Weighted clusters for the spin-1/2 XXZ model in a field on the square-kagome lattice, J = (1, 0.6), Δ = 3, h = 1

Spins 1/2 sit on the infinite square-kagome lattice (corner-sharing triangles around squares and octagons). Its 2D cell has six sites (A1, A2, B1 to B4), and B2(0,1) is B2 shifted by (0,1) cells. Each cell's twelve bonds form two symmetry classes:
class 1, J₁ = 1: A1–B1, A1–B2(0,1), A1–B3, A1–B4(0,1), A2–B1(−1,0), A2–B2(−1,0), A2–B3, A2–B4 (making a connected net)
class 2, J₂ = 0.6: B1–B2, B1–B3, B2–B4, B3–B4 (making squares)
H = Σ J (SˣᵢSˣⱼ + SʸᵢSʸⱼ + Δ SᶻᵢSᶻⱼ) − h Σ Sᶻᵢ counts each bond once, with Δ = 3, h = 1 and ħ = 1. Bound the ground-state energy per site, e.

Bounds are rounded outwards (lower ones down, upper ones up), and the levels in the term-by-term sum down. Gaps and percentages come from the printed numbers.

Let t₁, t₂ be the means of ⟨SˣSˣ + SʸSʸ⟩ over each class, z₁, z₂ those of ⟨SᶻSᶻ⟩ over each class and m(A), m(B) those of ⟨Sᶻ⟩ over each letter's sites. Then e = (4/3)t₁ + 0.4 t₂ + 4z₁ + 1.2 z₂ − (1/3)m(A) − (2/3)m(B). Let each bond take the field 0.25 |J| from an A site and 0.3125 |J| from a B site. One bond splits by its total Sᶻ, with levels −0.75 ± √(0.5² + 0.03125²), 0.46875, 1.03125 in class 1; −0.75, −0.15, 0.2625, 0.6375 in class 2. Term by term, e ≥ −(4/3) × 1.251 − (2/3) × 0.75 = −2.1680.

Any state bounds e from above. These repeat a unit along the given cell vectors, perhaps with commuting or disjoint gates on top, so that interval arithmetic can evaluate them on the infinite lattice.
optimized unit | repeated by | e ≤
twelve unentangled spins | (1,0) (0,2) | −0.8666
twelve spins with 24 commuting gates exp(−iθSᶻSᶻ), one a bond, in local axes | (1,0) (0,2) | −0.9357
one 12-site cluster | (1,1) (1,−1) | −0.9204
two 12-site clusters joined by four 4-site gates | (2,−2) (1,1) | −0.9380

For Anderson's cluster bound, spread one cell's total couplings, 8 for t₁, 2.4 for t₂, 24 for z₁, 7.2 for z₂, −2 for m(A) and −4 for m(B), over the matching terms in a cluster, to make an operator W. Averaged over its symmetry copies, ⟨W⟩ = 6e in the ground state, so e ≥ λ/6 for its lowest eigenvalue λ. The weights can be tuned, and other terms added with weights that cancel over equivalent places, since neither changes that average. These are six of 50 clusters tried with tuned weights, each the best trade-off of bound and simplicity in its size range, except III, picked as a weaker contrast:
I, A1 with its four neighbours: A1, B1, B3, B2(0,1), B4(0,1)
II, a triangle with four of its six neighbours: A1, B1, B3, B2(0,1), B4(0,1), A2, A2(1,0)
III, a class-2 square with its four neighbours: B1, B2, B4, B3, A1, A2, A1(0,−1), A2(1,0)
IV, A1 with its four neighbours and four further sites: A1, B1, B3, B2(0,1), B4(0,1), A2, A2(1,0), A2(0,1), A2(1,1)
V, B1 with its four neighbours and six further sites: B1, B2, B3, A1, A2(1,0), B2(0,1), B3(1,0), B4(1,0), B4(0,1), A2, A1(0,−1)
VI, B1 with its four neighbours and nine further sites: B1, B2, B3, B4, A1, A2(1,0), A2, A1(0,−1), B2(0,1), B3(1,0), B4(1,0), B4(0,1), A1(1,0), A2(1,1)

The table has certified lower bounds on e, with the number of free weights in brackets. The gap is from a row's best bound to the best trial state's energy, relative to that energy's magnitude, 0.9380.
cluster | sites | bonds by class | equal weights | tuned weights | added pair terms | added three-site terms | gap | seconds
I | 5 | 4+2 | −0.9575 | none free | none free | none free | 2.1% | <0.1
II | 7 | 6+2 | −1.0714 | −0.9422 (8) | none free | −0.9422 (18) | 0.45% | 0.5
III | 8 | 8+4 | −1.0157 | none free | none free | none free | 8.3% | 0.3
IV | 9 | 8+2 | −1.1148 | −0.9400 (3) | none free | −0.9398 (4) | 0.19% | 1
V | 11 | 10+4 | −1.0310 | −0.9400 (14) | −0.9391 (32) | −0.9390 (150) | 0.11% | 30
VI | 14 | 14+6 | −1.0144 | −0.9397 (22) | −0.9389 (62) | not run | 0.096% | 67
On VI, tuned weights close 98% of the gap from −1.0144 and added pair terms 1.0%. The 7 sites of II beat the 8 of III by 0.0735.

Number the sites of IV from 1 to 9. Each row's terms share its weight evenly.
for | terms | equal weight | mean in a ground state of that W | tuned weight
t₁ | 1–2, 1–3, 1–4, 1–5 | 4 | −0.085 | 7.4
t₁ | 2–7, 3–6, 4–9, 5–8 | 4 | −0.388 | 0.6
t₂ | 2–3, 4–5 | 2.4 | −0.051 | 2.4
z₁ | 1–2, 1–3, 1–4, 1–5 | 12 | −0.126 | 18.9
z₁ | 2–7, 3–6, 4–9, 5–8 | 12 | −0.240 | 5.1
z₂ | 2–3, 4–5 | 7.2 | 0.017 | 7.2
m(A) | 1 | −0.4 | −0.453 | 0.4
m(A) | 6, 7, 8, 9 | −1.6 | −0.263 | −2.4
m(B) | 2, 3, 4, 5 | −4 | 0.251 | −4
Equal weights let z₁ be −0.240 on 2–7 but −0.126 on the equivalent 1–2. Tuning gives these two terms the weights 1.3 and 4.7, and both means become −0.226 in a mixture of the tuned W's lowest states. For total Sᶻ = −5/2, −3/2, −1/2, 1/2, 3/2, W's lowest levels are −2.0022, −4.0787, −5.6423, −5.6252, −5.6107, and no other sector goes below the least of them. With these rounded weights, interval Cholesky factorization proves W ≥ −5.6424, so e ≥ −0.9404. The table's −0.9400 comes from a separate certificate, with the weights tuned to seven decimals.

The best lower bound is the table's entry for VI with added pair terms, whose certificate isn't printed. So −0.9389 ≤ e ≤ −0.9380. Diagonalizing 12 sites with periods (1,0) (0,2) gives an uncertified −0.9378, which the upper bound rules out for the infinite lattice.

Retuning cluster V, without added terms, at other values of h gives these bounds, beside some of its uncertified means:
h | e ≥ | m(A) | m(B)
0.25 | −0.8152 | −0.45 | 0.47
0.5 | −0.8568 | −0.45 | 0.47
0.75 | −0.8984 | −0.45 | 0.47
1.25 | −0.9817 | −0.45 | 0.47
1.5 | −1.0233 | −0.45 | 0.47
2 | −1.1067 | −0.45 | 0.47
Used as a trial state at another h, the original ground state has energy e + (−(1/3)m(A) − (2/3)m(B))(h − 1), which can't be below that row's bound. Since e ≤ −0.9380, h = 2 gives (1/3)m(A) + (2/3)m(B) ≤ (−1.1067 + 0.9380)/(−1) ≤ 0.169 and h = 0.25 gives (1/3)m(A) + (2/3)m(B) ≥ (−0.8152 + 0.9380)/0.75 ≥ 0.163.